From density inequalities to an energy bound: Lr⁺

The lawrencium ion Lr⁺ has 102 electrons and a fixed nucleus, with H = Σᵢ(−½∇ᵢ² − 103/rᵢ) + W (continuum, nonrelativistic, atomic units), where W sums 1/rᵢⱼ over 5151 pairs. A state with density ρ has kinetic energy T ≥ K∫ρ^(5/3) with K = 2.235 (Lieb–Thirring, with Frank, Hundertmark, Jex and Nam's constant), and ⟨W⟩ ≥ D(ρ) − C∫ρ^(4/3) with C = 1.68 (Lieb–Oxford), where D is the Hartree energy. Use them to bound Lr⁺'s lowest energy E.

Bounds are rounded outwards (lower ones down, upper ones up). Gaps and percentages come from the printed numbers.

The Hartree–Fock determinant [Rn] 5f¹⁴ 6d² ³F gives E ≤ −33557. It has T = 33558 against K∫ρ^(5/3) = 25015, and a repulsion 520 below its Hartree energy against the allowance C∫ρ^(4/3) = 1143 (ρ spherically averaged). So Lieb–Thirring gives away 8543, or 25% of T, and Lieb–Oxford 623.

Without W, Lieb–Thirring gives E ≥ −1.471 × 103² × 102^(1/3) ≥ −72916, where the exact shells give −103²(2/2 + 8/8 + 18/18 + 32/32 + 42/50) ≥ −51348. To keep W, use D(ρ) ≥ ∫Vρ − D(σ), which drops D(ρ − σ) ≥ 0. Here σ is a sum of Gaussians of charges q and radii a, with the potential V = Σq erf(r/a)/r. Then E ≥ 102μ − D(σ) + ∫min[Kρ^(5/3) − Cρ^(4/3) − (103/r − V + μ)ρ], minimized over ρ at each point. With (q, a) = (2.9, 0.011), (16.1, 0.053), (40.5, 0.18), (39.9, 0.57) and μ = −2.1, E ≥ −50623. That beats the bare shells by 725.

Instead, apply Lieb–Thirring only to a share ε of T, just to tame the concave term, and keep the rest exact. As f(ρ) = εKρ^(5/3) − Cρ^(4/3) ≥ −C²ρ/(4εK), that costs about εT + 102C²/(4εK) = 33558ε + 32.2/ε, which suggests ε ≈ 0.031. The full bound is best at ε = 0.03, which leaves 102 electrons in h = −0.485∇² − 103/r + V − C²/(0.12K), a shift of about 10.5. Then (q, a) = (2, 0.011), (12, 0.053), (34.2, 0.18), (33.1, 0.5), (19.8, 1.2) gives D(σ) ≤ 13125.49 (the unrounded sum of self-energies near 145, 1084, 2592, 874, 130 and cross terms near 500, 428, 149, 37.2, 2468, 891, 223, 2404, 630, 569) and, per electron, the lower bounds 1s² −4786.15, 2s² −851.62, 2p⁶ −826.53, 3s² −228.70, 3p⁶ −216.35, 3d¹⁰ −192.88, 4s² −67.81, 4p⁶ −61.85, 4d¹⁰ −50.59, 4f¹⁴ −35.10, 5s² −22.74, 5p⁶ −20.31, 5d¹⁰ −15.98, 6s² −12.03, 6p⁶ −11.40, 5f¹⁴ −10.97, 7s² −10.86, so E ≥ −22017.94 − 13125.49 ≥ −35144.

A better line under f is a tangent to its convex envelope g, taken at the local value of σ: f(ρ) ≥ g(σ) + g′(σ)(ρ − σ). For ε = 0.045, g = f above ρ = (C/(2εK))³ = 583, where the determinant has about 25 electrons. Now h = −0.4775∇² − 103/r + V + g′(σ), with (q, a) = (0.17, 0.0044), (1.2, 0.01), (5.6, 0.035), (15.8, 0.093), (37.2, 0.24), (39.2, 0.78). The tables give its terms at a few radii (adding V's parts as rounded), and then its filled levels beside the unscreened ones.

r | σ | V | g′(σ)
0.01 | 107000 | 17 + 101 + 176 + 191 + 175 + 57 = 717 | 271
0.03 | 14900 | 6 + 40 + 145 + 185 + 174 + 57 = 607 | 46.4
0.1 | 1540 | 2 + 12 + 56 + 138 + 165 + 56 = 429 | −3.51
0.3 | 114 | 0.6 + 4.0 + 18.7 + 52.7 + 114.4 + 54.0 = 244.4 | −7.02
1 | 2.87 | 0.2 + 1.2 + 5.6 + 15.8 + 37.2 + 36.5 = 96.5 | −7.02
3 | under 0.001 | 0.06 + 0.40 + 1.87 + 5.27 + 12.40 + 13.07 = 33.07 | −7.02

subshell | electrons | −103²/(1.91n²) | determinant's orbital energy | level ≥
1s | 2 | −5554 | −4696 | −4607.54
2s | 2 | −1389 | −840 | −827.77
2p | 6 | −1389 | −815 | −805.57
3s | 2 | −617 | −223 | −221.93
3p | 6 | −617 | −210 | −210.66
3d | 10 | −617 | −187 | −189.34
4s | 2 | −347 | −61.0 | −63.72
4p | 6 | −347 | −55.0 | −58.18
4d | 10 | −347 | −43.6 | −47.66
4f | 14 | −347 | −27.8 | −32.74
5s | 2 | −222 | −14.3 | −19.59
5p | 6 | −222 | −11.7 | −17.26
5d | 10 | −222 | −7.06 | −13.04
6s | 2 | −154 | −2.17 | −8.93
6p | 6 | −154 | −1.37 | −8.43
5f | 14 | −222 | −1.35 | −7.94
7s | 2 | −113 | empty | −7.84

With D(σ) ≤ 13186.70 (the unrounded sum of self-energies near 2.62, 57.4, 357, 1071, 2300, 786 and cross terms near 21.1, 30.5, 32.6, 29.7, 9.64, 208, 229, 210, 68.0, 1005, 969, 317, 2577, 890, 2016) and ∫[σg′(σ) − g(σ)] ≤ 445.73, E ≥ −21185.16 − 13186.70 − 445.73 ≥ −34818. Other shares, with σ refitted, give:

ε | constant shift: E ≥ | tangent: E ≥ | gain
0.01 | −36602 | −36590 | 12
0.02 | −35333 | −35241 | 92
0.09 | −36674 | −35060 | 1614
0.2 | −41471 | −36065 | 5406

Evaluating each step in the determinant splits the gap (uncertified):

step | constant, ε = 0.03 | tangent, ε = 0.045
Lieb–Oxford | 623 | 623
Lieb–Thirring on εT | 256 | 384
replacing f by a line | 681 | 234
D(ρ − σ) | 7 | 5
the rest (orbital relaxation, mesh and rounding) | 20 | 15

The pointwise, constant and tangent bounds miss the determinant by 51%, 4.7% and 3.8% of its energy. In the last, Lieb–Oxford causes 49% of the gap. The bound −34818 closes 93% of the bare shells' gap. Onsager's smearing, which needs no share of T, gives the best bound, E ≥ −34066. The pointwise, constant and tangent bounds took 0.3, 0.8 and 6 seconds, but the constant one started from the σ of Onsager's bound, which took 4.